Bounding H² instead of H: six Pauli strings on four qubits

Each site has a spin ½ with Pauli matrices X, Y, Z, and a string is a product of these. Enclose the lowest eigenvalue E₀ of
  (a) H = −2X₃ − X₁Z₂ + 2X₁X₂X₄ − 2Z₁X₂Y₄ − 2X₁Z₂Y₄ − Y₁Z₂Y₄
  (b) H = 3X₃ − 2X₁Z₂ + X₁X₂X₄ − 2Z₁X₂Y₄ + 4X₁Z₂Y₄ + 4Y₁Z₂Y₄
  (c) H = 2X₃ − 2X₁Z₂ − X₁X₂X₄ − 3Z₁X₂Y₄ + 2X₁Z₂Y₄ − 3Y₁Z₂Y₄

Bounds are rounded outwards (lower ones down, upper ones up). Percentages come from the rounded numbers as printed.

(a) A sum Σ aP of mutually anticommuting strings squares to Σ a², so it is at least −√(Σ a²). Splitting the terms into such groups,
  −X₁Z₂ + 2X₁X₂X₄ − Y₁Z₂Y₄ ≥ −√(1 + 4 + 1) = −√6
  −2X₃ − 2Z₁X₂Y₄ − 2X₁Z₂Y₄ ≥ −6 (term by term)
and E₀ ≥ −6 − √6 ≥ −8.4495.

In H², only commuting pairs leave cross terms:
  2(−2X₃)(−X₁Z₂) = 4X₁Z₂X₃
  2(−2X₃)(2X₁X₂X₄) = −8X₁X₂X₃X₄
  2(−2X₃)(−2Z₁X₂Y₄) = 8Z₁X₂X₃Y₄
  2(−2X₃)(−2X₁Z₂Y₄) = 8X₁Z₂X₃Y₄
  2(−2X₃)(−Y₁Z₂Y₄) = 4Y₁Z₂X₃Y₄
  2(−X₁Z₂)(−2Z₁X₂Y₄) = 4Y₁Y₂Y₄
  2(−X₁Z₂)(−2X₁Z₂Y₄) = 4Y₄
  2(2X₁X₂X₄)(−2Z₁X₂Y₄) = −8Y₁Z₄
  2(2X₁X₂X₄)(−2X₁Z₂Y₄) = −8Y₂Z₄
  2(−2Z₁X₂Y₄)(−2X₁Z₂Y₄) = 8Y₁Y₂
  2(−2Z₁X₂Y₄)(−Y₁Z₂Y₄) = −4X₁Y₂
So H² = 18 + 4X₁Z₂X₃ − 8X₁X₂X₃X₄ + 8Z₁X₂X₃Y₄ + 8X₁Z₂X₃Y₄ + 4Y₁Z₂X₃Y₄ + 4Y₁Y₂Y₄ + 4Y₄ − 8Y₁Z₄ − 8Y₂Z₄ + 8Y₁Y₂ − 4X₁Y₂.

Grouping again,
  −4X₁Y₂ + 4X₁Z₂X₃ − 8X₁X₂X₃X₄ ≤ √(16 + 16 + 64) = 4√6
  −8Y₁Z₄ + 4Y₁Y₂Y₄ + 4Y₁Z₂X₃Y₄ ≤ √(64 + 16 + 16) = 4√6
  −8Y₂Z₄ + 4Y₄ ≤ √(64 + 16) = 4√5
  8Y₁Y₂ + 8Z₁X₂X₃Y₄ + 8X₁Z₂X₃Y₄ ≤ 24 (term by term)
Thus H² ≤ 42 + 4√5 + 8√6 and E₀ ≥ −8.3989.

For an upper bound, start from the state with X₃ = Z₁X₂Y₄ = X₁Z₂Y₄ = 1, X₁X₂X₄ = −1. With c = cos θ and s = sin θ, U = exp(iθG/2) has U†PU = cP + i·sPG if P anticommutes with G. Apply U in turn for
  G = Y₂X₄, c₁ = 15/17, s₁ = −8/17
  G = Z₁, c₂ = 40/41, s₂ = −9/41
Only products of the fixed strings have nonzero means in the starting state, so ⟨X₃⟩ = ⟨Z₁X₂Y₄⟩ = 1, ⟨X₁Z₂⟩ = −s₁c₂ = 320/697, ⟨X₁X₂X₄⟩ = −c₁c₂ = −600/697, ⟨X₁Z₂Y₄⟩ = c₂ = 40/41, ⟨Y₁Z₂Y₄⟩ = −s₂ = 9/41. This gives ⟨H⟩ = −2 − 320/697 + 2·(−600/697) − 2 − 2·(40/41) − 9/41 = −5821/697 ≤ −8.3515.

Hence −8.3989 ≤ E₀ ≤ −8.3515, a gap of 0.57% of the trial energy's depth below the spectrum's mean (at 0). Numerically (uncertified) E₀ ≈ −8.3525, so the lower bound has 98% of the slack.

(b) Grouping the terms,
  −2X₁Z₂ + X₁X₂X₄ ≥ −√(4 + 1) = −√5
  4X₁Z₂Y₄ + 4Y₁Z₂Y₄ ≥ −√(16 + 16) = −4√2
  3X₃ − 2Z₁X₂Y₄ ≥ −5 (term by term)
and E₀ ≥ −5 − 4√2 − √5 ≥ −12.8930.

The cross terms are
  2(3X₃)(−2X₁Z₂) = −12X₁Z₂X₃
  2(3X₃)(X₁X₂X₄) = 6X₁X₂X₃X₄
  2(3X₃)(−2Z₁X₂Y₄) = −12Z₁X₂X₃Y₄
  2(3X₃)(4X₁Z₂Y₄) = 24X₁Z₂X₃Y₄
  2(3X₃)(4Y₁Z₂Y₄) = 24Y₁Z₂X₃Y₄
  2(−2X₁Z₂)(−2Z₁X₂Y₄) = 8Y₁Y₂Y₄
  2(−2X₁Z₂)(4X₁Z₂Y₄) = −16Y₄
  2(X₁X₂X₄)(−2Z₁X₂Y₄) = −4Y₁Z₄
  2(X₁X₂X₄)(4X₁Z₂Y₄) = 8Y₂Z₄
  2(−2Z₁X₂Y₄)(4X₁Z₂Y₄) = −16Y₁Y₂
  2(−2Z₁X₂Y₄)(4Y₁Z₂Y₄) = 16X₁Y₂
So H² = 50 − 12X₁Z₂X₃ + 6X₁X₂X₃X₄ − 12Z₁X₂X₃Y₄ + 24X₁Z₂X₃Y₄ + 24Y₁Z₂X₃Y₄ + 8Y₁Y₂Y₄ − 16Y₄ − 4Y₁Z₄ + 8Y₂Z₄ − 16Y₁Y₂ + 16X₁Y₂.

Grouping again,
  16X₁Y₂ − 16Y₁Y₂ ≤ √(256 + 256) = 16√2
  −12X₁Z₂X₃ + 6X₁X₂X₃X₄ ≤ √(144 + 36) = 6√5
  −4Y₁Z₄ + 8Y₁Y₂Y₄ ≤ √(16 + 64) = 4√5
  8Y₂Z₄ − 16Y₄ ≤ √(64 + 256) = 8√5
  24X₁Z₂X₃Y₄ + 24Y₁Z₂X₃Y₄ ≤ √(576 + 576) = 24√2
  −12Z₁X₂X₃Y₄ ≤ 12
Thus H² ≤ 62 + 40√2 + 18√5 and E₀ ≥ −12.6023.

For an upper bound, take these blocks side by side (unnormalized, with Z = 1 on ↑):
  7|↑↑↑⟩ + (−3 − 6i)|↑↑↓⟩ + (−6 + 3i)|↑↓↑⟩ + 7i|↑↓↓⟩ + (7 + i)|↓↑↑⟩ + (4 − 6i)|↓↑↓⟩ + (6 + 4i)|↓↓↑⟩ + (1 − 7i)|↓↓↓⟩ on sites 1, 2 and 4, with ⟨X₁Z₂⟩ = 73/98, ⟨X₁X₂X₄⟩ = −5/14, ⟨X₁Z₂Y₄⟩ = −81/98, ⟨Y₁Z₂Y₄⟩ = −55/98, ⟨Z₁X₂Y₄⟩ = 1
  |↑⟩ − |↓⟩ on site 3, with ⟨X₃⟩ = −1
A term's mean is the product of its parts' means in the blocks. This gives ⟨H⟩ = 3·(−1) − 2·(73/98) − 5/14 − 2 + 4·(−81/98) + 4·(−55/98) = −1215/98 ≤ −12.3979.

Hence −12.6023 ≤ E₀ ≤ −12.3979, a gap of 1.6% of the trial energy's depth below the spectrum's mean (at 0). Numerically E₀ ≈ −12.4087, so the lower bound has 95% of the slack.

(c) Grouping the terms,
  −2X₁Z₂ − X₁X₂X₄ − 3Y₁Z₂Y₄ ≥ −√(4 + 1 + 9) = −√14
  2X₃ − 3Z₁X₂Y₄ + 2X₁Z₂Y₄ ≥ −7 (term by term)
and E₀ ≥ −7 − √14 ≥ −10.7417.

The cross terms are
  2(2X₃)(−2X₁Z₂) = −8X₁Z₂X₃
  2(2X₃)(−X₁X₂X₄) = −4X₁X₂X₃X₄
  2(2X₃)(−3Z₁X₂Y₄) = −12Z₁X₂X₃Y₄
  2(2X₃)(2X₁Z₂Y₄) = 8X₁Z₂X₃Y₄
  2(2X₃)(−3Y₁Z₂Y₄) = −12Y₁Z₂X₃Y₄
  2(−2X₁Z₂)(−3Z₁X₂Y₄) = 12Y₁Y₂Y₄
  2(−2X₁Z₂)(2X₁Z₂Y₄) = −8Y₄
  2(−X₁X₂X₄)(−3Z₁X₂Y₄) = 6Y₁Z₄
  2(−X₁X₂X₄)(2X₁Z₂Y₄) = −4Y₂Z₄
  2(−3Z₁X₂Y₄)(2X₁Z₂Y₄) = −12Y₁Y₂
  2(−3Z₁X₂Y₄)(−3Y₁Z₂Y₄) = −18X₁Y₂
So H² = 31 − 8X₁Z₂X₃ − 4X₁X₂X₃X₄ − 12Z₁X₂X₃Y₄ + 8X₁Z₂X₃Y₄ − 12Y₁Z₂X₃Y₄ + 12Y₁Y₂Y₄ − 8Y₄ + 6Y₁Z₄ − 4Y₂Z₄ − 12Y₁Y₂ − 18X₁Y₂.

Grouping again,
  −18X₁Y₂ + 6Y₁Z₄ + 12Y₁Y₂Y₄ ≤ √(324 + 36 + 144) = 6√14
  −12Y₁Y₂ − 12Y₁Z₂X₃Y₄ ≤ √(144 + 144) = 12√2
  −8X₁Z₂X₃ − 4X₁X₂X₃X₄ ≤ √(64 + 16) = 4√5
  −4Y₂Z₄ − 8Y₄ ≤ √(16 + 64) = 4√5
  −12Z₁X₂X₃Y₄ + 8X₁Z₂X₃Y₄ ≤ 20 (term by term)
Thus H² ≤ 51 + 12√2 + 8√5 + 6√14 and E₀ ≥ −10.4072.

For an upper bound, take these blocks side by side:
  7|↑↑↑⟩ + (3 − 6i)|↑↑↓⟩ + (−6 − 3i)|↑↓↑⟩ + 7i|↑↓↓⟩ + (7 − i)|↓↑↑⟩ + (−4 − 6i)|↓↑↓⟩ + (6 − 4i)|↓↓↑⟩ + (−1 − 7i)|↓↓↓⟩ on sites 1, 2 and 4, with ⟨X₁Z₂⟩ = 73/98, ⟨X₁X₂X₄⟩ = 5/14, ⟨X₁Z₂Y₄⟩ = −81/98, ⟨Y₁Z₂Y₄⟩ = 55/98, ⟨Z₁X₂Y₄⟩ = 1
  |↑⟩ − |↓⟩ on site 3, with ⟨X₃⟩ = −1
This gives ⟨H⟩ = 2·(−1) − 2·(73/98) − 5/14 − 3 + 2·(−81/98) − 3·(55/98) = −499/49 ≤ −10.1836.

Hence −10.4072 ≤ E₀ ≤ −10.1836, a gap of 2.2% of the trial energy's depth below the spectrum's mean (at 0). Numerically E₀ ≈ −10.1908, so the lower bound has 97% of the slack.